Two strictly correlated electrons in a double dot

In continuous three-dimensional space, the density ρ is a sum of normalized Gaussians ∝ exp(−a|r − R|²) with centres R on the z axis: weight 1 with a = 1 at z = 0 and weight 1 with a = 4 at z = 3. At distance d the two electrons repel with 1/d. V is the least mean repulsion of any plan, a joint distribution of their positions with density ρ.

Bounds on V are rounded outwards (lower ones down, upper ones up). Percentages come from the printed numbers.

Let s be the distance from the z axis. Each electron has ⟨z⟩ = 1.5, a variance of 2.563 in z, and ⟨s²⟩ = 0.6250. The mean d² is at most 4(2.563 + 0.6250), which would need a fixed centre of mass. As 1/d is falling and convex in d², V ≥ 0.2800, which misses by 6.7% of V (in percentages, the best upper bound below stands for V). Independent electrons would repel by 0.765 (uncertified).

Putting them on opposite sides of the axis keeps ρ and maximizes d² = (z − z′)² + (s + s′)², which leaves a transport problem in the half-plane of (z, s). On a mesh, a plan that pairs cells gives an upper bound. A bilinear Kantorovich potential with u(r) + u(r′) ≤ 1/d everywhere gives V ≥ ∫ρu. Both allow for the curvature of 1/d, at most 2/d³, inside the cells, and for the density beyond the mesh.
cells | V ≥ | V ≤ | gap/V | time
18×6 | 0.2747 | 0.3027 | 9.3% | 0.2 s
30×10 | 0.2954 | 0.3009 | 1.8% | 0.2 s
48×16 | 0.29869 | 0.30026 | 0.52% | 1 s
72×24 | 0.29942 | 0.30005 | 0.21% | 8 s
108×36 | 0.299681 | 0.299955 | 0.091% | 84 s

Moving the dots, with their shapes fixed (72×24 cells):
centres | V ≥ | V ≤
0, 0.75 | 0.5555 | 0.5579
0, 1.5 | 0.4614 | 0.4632
0, 4.5 | 0.2116 | 0.2119

The rest is uncertified, from the finest mesh. For an electron at a given z, the table has the density per unit length, the mean number to its left, its partner's mean position and distance, u on and off the axis, and half the Hartree potential on the axis, which an independent partner would give. Only the potentials' slopes are comparable.
z | per length | number to the left | partner's z | distance | u, s = 0 | u, s = 0.7 | ½v_H
−1 | 0.21 | 0.08 | 2.6 | 3.8 | 0.004 | −0.002 | 0.55
−0.5 | 0.44 | 0.24 | 2.8 | 3.6 | 0.042 | 0.034 | 0.66
0 | 0.56 | 0.50 | 3.0 | 3.4 | 0.085 | 0.074 | 0.73
0.5 | 0.44 | 0.76 | 3.2 | 3.1 | 0.134 | 0.119 | 0.72
1 | 0.21 | 0.92 | 3.3 | 2.9 | 0.192 | 0.170 | 0.67
1.5 | 0.06 | 0.98 | 3.3 | 2.7 | 0.260 | 0.225 | 0.66
2 | 0.03 | 1.00 | 0.5 | 3.5 | 0.305 | 0.277 | 0.75
2.5 | 0.42 | 1.08 | −0.6 | 3.7 | 0.278 | 0.258 | 1.04
3 | 1.13 | 1.50 | −0.04 | 3.4 | 0.244 | 0.224 | 1.30
3.5 | 0.42 | 1.92 | 0.7 | 3.0 | 0.199 | 0.178 | 0.99

The plan has a correlation coefficient of −0.81 along the axis and −0.73 across it. Its mean d² is 11.465, against the limit of 12.8, and d has mean 3.3690 and spread 0.34. With 0.98 electrons below z = 1.5, both lie on one side of it with probability 0.02; the least possible is 0.02, and independence gives 0.50.